The Hartree–Fock weight in HPCl⁺, from energy moments

HPCl⁺ lies in the yz plane, with z pointing from P to Cl and H on the +y side. It has P–H = 1.44 Å, P–Cl = 1.96 Å and ∠HPCl = 97°. Ĥ is the Coulomb Hamiltonian of 8 electrons (24 more are frozen) in 7 orbitals: 11a′² 12a′² 3a″² 13a′² of Hartree–Fock (RHF) in cc-pVDZ, and the span of their 3 most occupied MP2 natural virtuals. Its rounded integrals define a finite-basis problem, not the continuum one. Energies are in mEh, with totals counted from E(RHF) = −800.489 Eh. The Fock levels are 11a′ −846 (46% on Cl), 12a′ −779 (65% on Cl), 3a″ −756 (87% on Cl), 13a′ −682 (46% on Cl), 4a″ −157 (83% on P), 14a′ 28 (63% on P) and 15a′ 239. Percentages are uncertified weights of orbitals on atoms and, below, of vectors in excitations i → a of the RHF determinant (only the largest are listed).

ψ is the lowest of 260 ¹A′ states (in Cs), with energy E₀. Bound w = |⟨Φ|ψ⟩|², for the RHF determinant Φ, from its Lanczos coefficients a_k (diagonal) and b_k, which encode its energy moments, and a sharp floor under the second level. Bounds are rounded outwards. Widths are taken from the printed bounds; other table entries, intermediate steps and diagnostics use unrounded values.

As exceptions, (V/D)², the share of the variance and the share of the slack come from the printed numbers.

The second ¹A′ level (79% 3a″ → 4a″), rounded down, is β = 291. A verified Cholesky factorization of Ĥ − β plus a rank-one term proves that only ψ lies below it (this step needs the whole matrix, and is not timed below). So w is Φ's whole weight below 291. These are the heaviest excitations in ψ, each with the norm V and mean energy D of its part of ĤΦ, and the first-order weight (V/D)² (all uncertified):
excitation | coupling V | energy D | (V/D)² | weight in ψ
3a″² → 4a″² | 82 | 777 | 0.011 | 0.0081
11a′ 3a″ → 4a″ 14a′ | 98 | 1027 | 0.0091 | 0.0054
12a′ 3a″ → 4a″ 14a′ | 63 | 941 | 0.0045 | 0.0028
12a′ 3a″ → 4a″ 15a′ | 77 | 1151 | 0.0045 | 0.0026
3a″ → 4a″ | 0 | – | 0 | 0.0020

Their V² make up 42% of the variance, b₁² = 249.54². With a₁ = 0, Cantelli's inequality gives w ≥ 291²/(291² + 249.54²) ≈ 0.576. Next, a₂ = 1411.06, so the Ritz values are 705.53 ∓ √(705.53² + 249.54²) = −42.83 and 1453.89. As E₀ is below the first, averaging (Ĥ − 1453.89)² in Φ gives w ≤ (249.54² + 1453.89²)/1496.72² ≈ 0.972 (Gauss). For the other side, the pivots of the Lanczos matrix minus β start from d₁ = −291, with d₂ = 1411.06 − 291 + 249.54²/291 = 1334.0. Closing the chain with a* = β + b₂²/d₂ = 291 + 500.43²/1334.0 = 478.7 makes β an eigenvalue, with the levels −61.7, 291 and 1660.5 (Gauss–Radau) and the lowest eigenvector (1, −0.2472, 0.2289). No spectrum with these moments has less weight below β (Chebyshev–Markov–Stieltjes), so w ≥ 1/(1 + 0.2472² + 0.2289²) ≈ 0.898.

Repeating this for 9 steps (0.6 ms to find a_k and b_k), the lowest levels also enclose E₀ (Lehmann, Ritz). The last column uses the uncertified w = 0.95953:
k | a_k | b_k | d_k | a* | E₀ ≥ | E₀ ≤ | w ≥ | w ≤ | width/(1 − w)
1 | 0 | 250 | −291 | 77 | −214.0 | 0 | 0.576 | 1 | 10
2 | 1411 | 500 | 1334 | 479 | −61.7 | −42.8 | 0.898 | 0.972 | 1.8
3 | 2307 | 1032 | 1828 | 874 | −49.8 | −46.1 | 0.947 | 0.966 | 0.47
4 | 2250 | 1229 | 1376 | 1389 | −48.2 | −46.9 | 0.9557 | 0.9630 | 0.18
5 | 2669 | 1035 | 1280 | 1129 | −47.73 | −47.36 | 0.9585 | 0.9614 | 0.072
6 | 2042 | 1031 | 913 | 1454 | −47.64 | −47.50 | 0.9592 | 0.9605 | 0.032
7 | 2021 | 704 | 567 | 1165 | −47.615 | −47.582 | 0.95946 | 0.95981 | 0.0086
8 | 1775 | 831 | 609 | 1425 | −47.6100 | −47.6012 | 0.95951 | 0.95963 | 0.0030
9 | 1967 | 757 | 541 | 1348 | −47.6090 | −47.6069 | 0.959523 | 0.959553 | 0.00074

At k = 3, 66% of the slack is in the lower bound, whose spectrum puts 0.024 at 291. The true second level has 0.0040, and the heaviest excited levels have 0.0040 at 291 (79% 3a″ → 4a″), 0.0018 at 1386 (10% 3a″² → 15a′²) and 0.0024 at 1527 (54% 11a′² → 15a′²), uncertified. Lowering β to 122 or 20 would leave w ≥ 0.909 or 0.717. Knowing E₀ = −47.61 would give Eckart's w ≥ 291/338.61 ≈ 0.859, and Gordon's w ≤ 1/(1 + (47.61/249.54)²) ≈ 0.965, and then [0.951, 0.962] at k = 2, [0.9579, 0.9605] at k = 3 and [0.95906, 0.95992] at k = 4.

Varying P–Cl, with new orbitals each time:
P–Cl | b₁ | a₂ | b₂ | β | w ≥ (Cantelli) | w at k = 2 | w later | heaviest excitation
1.70 Å | 232 | 1475 | 485 | 361 | 0.706 | [0.933, 0.977] | [0.9646, 0.9692] at k = 4 | 0.72% 3a″² → 4a″²
1.96 Å | 250 | 1411 | 500 | 291 | 0.576 | [0.898, 0.972] | [0.9585, 0.9614] at k = 5 | 0.81% 3a″² → 4a″²
2.30 Å | 245 | 1232 | 550 | 177 | 0.343 | [0.774, 0.965] | [0.9419, 0.9460] at k = 6 | 1.1% 12a′ 3a″ → 4a″ 14a′
2.60 Å | 225 | 1024 | 556 | 59 | 0.064 | [0.424, 0.958] | [0.9194, 0.9218] at k = 8 | 2.6% 12a′² → 14a′²
3.10 Å | 214 | 766 | 530 | −59 | none | [0, 0.937] | [0.8026, 0.8062] at k = 13 | 17% 13a′² → 14a′²

So w falls at each step from 1.70 Å to 3.10 Å.